Vibrational levels v = 0 to 3 of ¹¹²Cd¹²⁷I

The ²Σ⁺ state of ¹¹²Cd¹²⁷I, not rotating and with electron spin ignored, is modelled in cm⁻¹ on the whole line by

H = −0.5556 d²/dx² + V, V = 13260y² + 800y³ − 200y⁴ − 2400y⁵ + 1600y⁶, y = 1 − e⁻ˣ < 1.

Here x = 1.4(r − 2.707) for a bond length r in Å, and the reduced mass 59.466 u gives the kinetic coefficient K = 0.5556. V was fitted to CCSD(T)/def2-TZVPP energies from 2.53 to 3.08 Å (rms error 0.3 cm⁻¹ about its unrounded minimum) and made to keep a single well outside that range; the rounded numbers define H.

Enclose the eigenvalues E₀ < … < E₃. Could a single Morse curve have these 4 levels? All claims are about this model, not about experiment.

Bounds, including derived ones and any figure marked "at least", are rounded outwards (lower ones down, upper ones up). Unless stated otherwise, widths and differences come from the printed numbers.

A lower bound on E₃ from a trial function needs one on E₄ first. The Morse curve M = 13060y² lies under V, since V − M ≈ 200y² + 800y³ − 200y⁴ − 2400y⁵ + 1600y⁶ is never negative for y ≤ 1 (Sturm's theorem). Its levels, 170.3659(v + ½) − 0.5556(v + ½)², are lower bounds by the min–max principle: E₀ ≥ 85.0, E₁ ≥ 254.2, E₂ ≥ 422.4, E₃ ≥ 589.4 and E₄ ≥ 755.3.

As trial functions take φ_v = exp(−(154.11 − v)x − 154.5e⁻ˣ) L_v^(308.22 − 2v)(309e⁻ˣ), with L a Laguerre polynomial. They are the eigenfunctions of a Morse curve close to 13262(y + 0.000712)², and their mean energies ε and variances σ² are rational. Kato's inequalities, ε − σ²/(β − ε) ≤ E_v ≤ ε + σ²/(ε − α) for E_(v−1) ≤ α < ε < β ≤ E_(v+1), pass each level's best bound so far to its neighbour. Going down, the first step is 594.43521 − 2.3661/(755.3 − 594.43521) for E₃. Going up from E₀ ≤ 85.6987, the first step is 256.31895 + 0.9434/170.62025 for E₁.

v | ε | σ² | lower | upper
0 | 85.69862 | 0.5357 | 85.6954 | 85.6987
1 | 256.31895 | 0.9434 | 256.3133 | 256.3245
2 | 425.89903 | 1.012 | 425.8930 | 425.9050
3 | 594.43521 | 2.3661 | 594.4205 | 594.4493

Lehmann's method uses all functions at once: if (H − λ)(H − 755.3) is negative on a j-dimensional space, at least j levels lie between λ and 755.3, and as at most 4 lie below that, E_(4−j) > λ. Take exp(−(151.11 + k)x − 154.5e⁻ˣ) for k = 0, …, N − 1, which span φ₀ to φ₃ at N = 4. With Ritz values from above, the widths, in parts per million of the fundamental (170.6 cm⁻¹), are as follows. The first row is the table above, and the others are taken before rounding. Only the first row's time includes optimizing the exponents.

functions | E₀ | E₁ | E₂ | E₃ | time
one each | 19 | 66 | 70 | 170 | 400 ms
N = 4 | 0.11 | 4.5 | 15 | 81 | 6 ms
N = 8 | <0.001 | <0.001 | <0.001 | 0.29 | 9 ms
N = 12 | <0.001 | <0.001 | <0.001 | <0.001 | 10 ms

Combining the same 4 functions divides the width by 170 for E₀, and by 2.1 for E₃. For v = 1, ε is provably below E_v (by 0.00096), so the mean alone would have been a false upper bound. The best of these enclosures for ¹¹²Cd¹²⁷I, rounded outwards, are:

v | E_v | E_v − 2E_(v−1) + E_(v−2)
0 | [85.69591, 85.69592] | –
1 | [256.31991, 256.31992] | –
2 | [425.89799, 425.89800] | [−1.04594, −1.04590]
3 | [594.42824, 594.42825] | [−1.04785, −1.04781]

A Morse spectrum has equal second differences, so these levels are not one. Extrapolating it from the lowest three gives 3E₂ − 3E₁ + E₀ for v = 3. That lies in [594.43012, 594.43019], and is too high by at least 0.0018 cm⁻¹.

Gaps and ratios use the printed bounds unless stated. Intermediate decimals and uncertified values are each rounded from full precision.